Sums of squares for a spin-½ chain with XIX, XZX, XX and XZ terms

Each site n ∈ ℤ has a spin ½, with Pauli matrices Xₙ, Yₙ, Zₙ, and

H = Σₙ [−XₙXₙ₊₂ + 1.5 XₙZₙ₊₁Xₙ₊₂ − 0.5 XₙXₙ₊₁ + 0.5 XₙZₙ₊₁].

Bound the ground-state energy per site, e, by writing H as a constant plus squares.

Bounds are rounded outwards (lower ones down, upper ones up), but values after ≈ are rounded to the nearest. Gaps come from the printed numbers.

Term by term, e ≥ −3.5. Anticommuting terms do better, with a term shared among its translates where that helps: (0.25X₁Z₂ − 0.5X₂X₃ + 0.25X₂Z₃)² = 0.375 and (−X₁X₃ + 1.5X₂Z₃X₄)² = 3.25, so e ≥ −√0.375 − √3.25 ≥ −2.416.

A square A†A has a nonnegative mean, and a Pauli string's lies in [−1, 1]. Write ≃ for equality once summed over translates.
A = 11 − 3X₂ + 2X₁Z₂ − 3X₂X₃ − 4X₂X₄ + 6X₁Z₂X₃ has A†A = 195 − 66X₂ + 42X₃ + 24X₄ + 44X₁Z₂ − 66X₂X₃ + 24X₃X₄ − 88X₂X₄ + 132X₁Z₂X₃ ≃ 195 − 42X₁X₂ + 44X₁Z₂ − 88X₁X₃ + 132X₁Z₂X₃.
The summand of H is then ≃ (1/88) A†A − 195/88 − (1/44) X₁X₂, so e ≥ −195/88 − 1/44 = −197/88 ≈ −2.2386.

A better choice:
B = 9 − 2X₂ + X₁Z₂ − X₂X₃ − 4X₂X₄ + 5X₁Z₂X₃ has B†B = 128 − 36X₂ + 14X₃ + 16X₄ + 18X₁Z₂ − 18X₂X₃ + 8X₃X₄ − 72X₂X₄ + 90X₁Z₂X₃ ≃ 128 − 6X₁ − 10X₁X₂ + 18X₁Z₂ − 72X₁X₃ + 90X₁Z₂X₃.
C = 5 − 4X₂ + 5X₃ + 3X₁Z₂ − 4X₂X₃ + 3X₁Z₂X₃ has C†C = 100 − 80X₂ + 100X₃ + 60X₁Z₂ − 80X₂X₃ + 60X₁Z₂X₃ ≃ 100 + 20X₁ − 80X₁X₂ + 60X₁Z₂ + 60X₁Z₂X₃.
The summand of H is then ≃ (1/72) B†B + (1/240) C†C − 79/36 − (1/36) X₁X₂, so e ≥ −79/36 − 1/36 = −20/9 ≈ −2.2222.

A better choice:
D = 12 + 2X₁X₂ + 4X₁Z₂ − 6X₂X₃ − 5X₁X₃ + 8X₂Z₃X₄ has D†D = 289 + 108X₁X₂ + 96X₁Z₂ − 164X₂X₃ − 40Z₂X₃ − 144X₁X₃ + 192X₂Z₃X₄ + 32X₁Z₃X₄ ≃ 289 − 56X₁X₂ + 96X₁Z₂ − 40Z₁X₂ − 144X₁X₃ + 192X₁Z₂X₃ + 32X₁Z₃X₄.
E = 11 − X₁X₂ + 6X₂X₃ − 10iY₃X₄ + 7Z₃X₄ − 6X₁X₃ − 3iX₂Y₃X₄ + 9X₂Z₃X₄ has E†E = 433 + 186X₂ − 194X₃ − 94X₁X₂ − 78X₂X₃ + 190Z₃X₄ − 144X₁X₃ + 318X₂Z₃X₄ − 138X₁Z₃X₄ − 50X₁X₂Z₃X₄ ≃ 433 − 8X₁ − 172X₁X₂ + 190Z₁X₂ − 144X₁X₃ + 318X₁Z₂X₃ − 138X₁Z₃X₄ − 50X₁X₂Z₃X₄.
F = 10 + 4X₁ − X₁X₂ − 3iY₃X₄ + 2Z₃X₄ − 8X₁X₃ − 2iX₂Y₃X₄ + 10X₂Z₃X₄ has F†F = 298 + 80X₁ + 44X₂ − 116X₃ − 20X₁X₂ − 52X₂X₃ + 40Z₃X₄ − 160X₁X₃ + 200X₂Z₃X₄ − 52X₁Z₃X₄ + 44X₁X₂Z₃X₄ ≃ 298 + 8X₁ − 72X₁X₂ + 40Z₁X₂ − 160X₁X₃ + 200X₁Z₂X₃ − 52X₁Z₃X₄ + 44X₁X₂Z₃X₄.
The summand of H is then ≃ 0.00515 D†D + 0.00089 E†E + 0.00081 F†F − 2.1151 + 0.00064 X₁ − 0.0002 X₁X₂ + 0.0056 X₁Z₂ + 0.0045 Z₁X₂ − 0.00064 X₁X₃ + 0.06618 X₁Z₂X₃ + 0.00014 X₁Z₃X₄ + 0.00886 X₁X₂Z₃X₄, so e ≥ −2.20186, after subtracting the sizes of the leftover strings.

Matrix-product states of bond dimension χ give e ≤ −2.1126 (χ = 2), −2.11322 (χ = 4) and −2.11323 (χ = 8 to 32). From its unrounded means, the best has ⟨D†D⟩ = 5.23, ⟨E†E⟩ = 13.3 and ⟨F†F⟩ = 13.2. With their weights these contribute 0.0269 + 0.0118 + 0.0107 = 0.0494 to its excess of about 0.0886 over −2.20186, and the leftover strings the rest. The best product state found has −1.94747, which puts the correlation energy at about 0.16576. Gaps to −2.11323 below are fractions of that.

A semidefinite program finds the best squares built from all strings, of limited length, in a window of sites, with leftover terms of H bounded by their size:

most factors | most sites spanned | window | strings | e ≥ | gap | time
1 | 1 | 4 | 13 | −3.208 | 660% | 0.02 s
1 | 1 | 12 | 37 | −3.208 | 660% | 0.03 s
2 | 2 | 4 | 40 | −2.135 | 13% | 0.04 s
2 | 2 | 10 | 112 | −2.1170 | 2.3% | 0.5 s
2 | 3 | 6 | 100 | −2.1150 | 1.1% | 0.3 s
3 | 3 | 4 | 112 | −2.135 | 13% | 0.2 s
3 | 3 | 6 | 208 | −2.1150 | 1.1% | 3 s
2 | 3 | 10 | 184 | −2.11370 | 0.28% | 3 s

So −2.11370 ≤ e ≤ −2.11323. The lower bound comes from the row (2, 3, 10), by a separate certificate that is not printed. The row (2, 3, 6) falls from −2.1150 to −2.1153 when the squares may not use ZₙXₙ₊₁ anywhere, −2.1152 without Zₙ, −2.1152 without Yₙ, −2.1152 without Xₙ, −2.1152 without YₙXₙ₊₁, −2.1152 without XₙYₙ₊₁, −2.1152 without XₙXₙ₊₂ and −2.1151 without XₙXₙ₊₁. Other strings, which it uses no more than these, were not tested.

uncertified mean | best row's optimum | trial state
XₙXₙ₊₂ | 0.674 | 0.674
XₙZₙ₊₁Xₙ₊₂ | −0.588 | −0.586
XₙXₙ₊₁ | 0.640 | 0.642
XₙZₙ₊₁ | −0.477 | −0.478
Xₙ | 0.801 | 0.804
ZₙXₙ₊₁ | −0.476 | −0.478
XₙZₙ₊₂Xₙ₊₃ | −0.356 | −0.358
XₙXₙ₊₁Zₙ₊₂Xₙ₊₃ | −0.439 | −0.441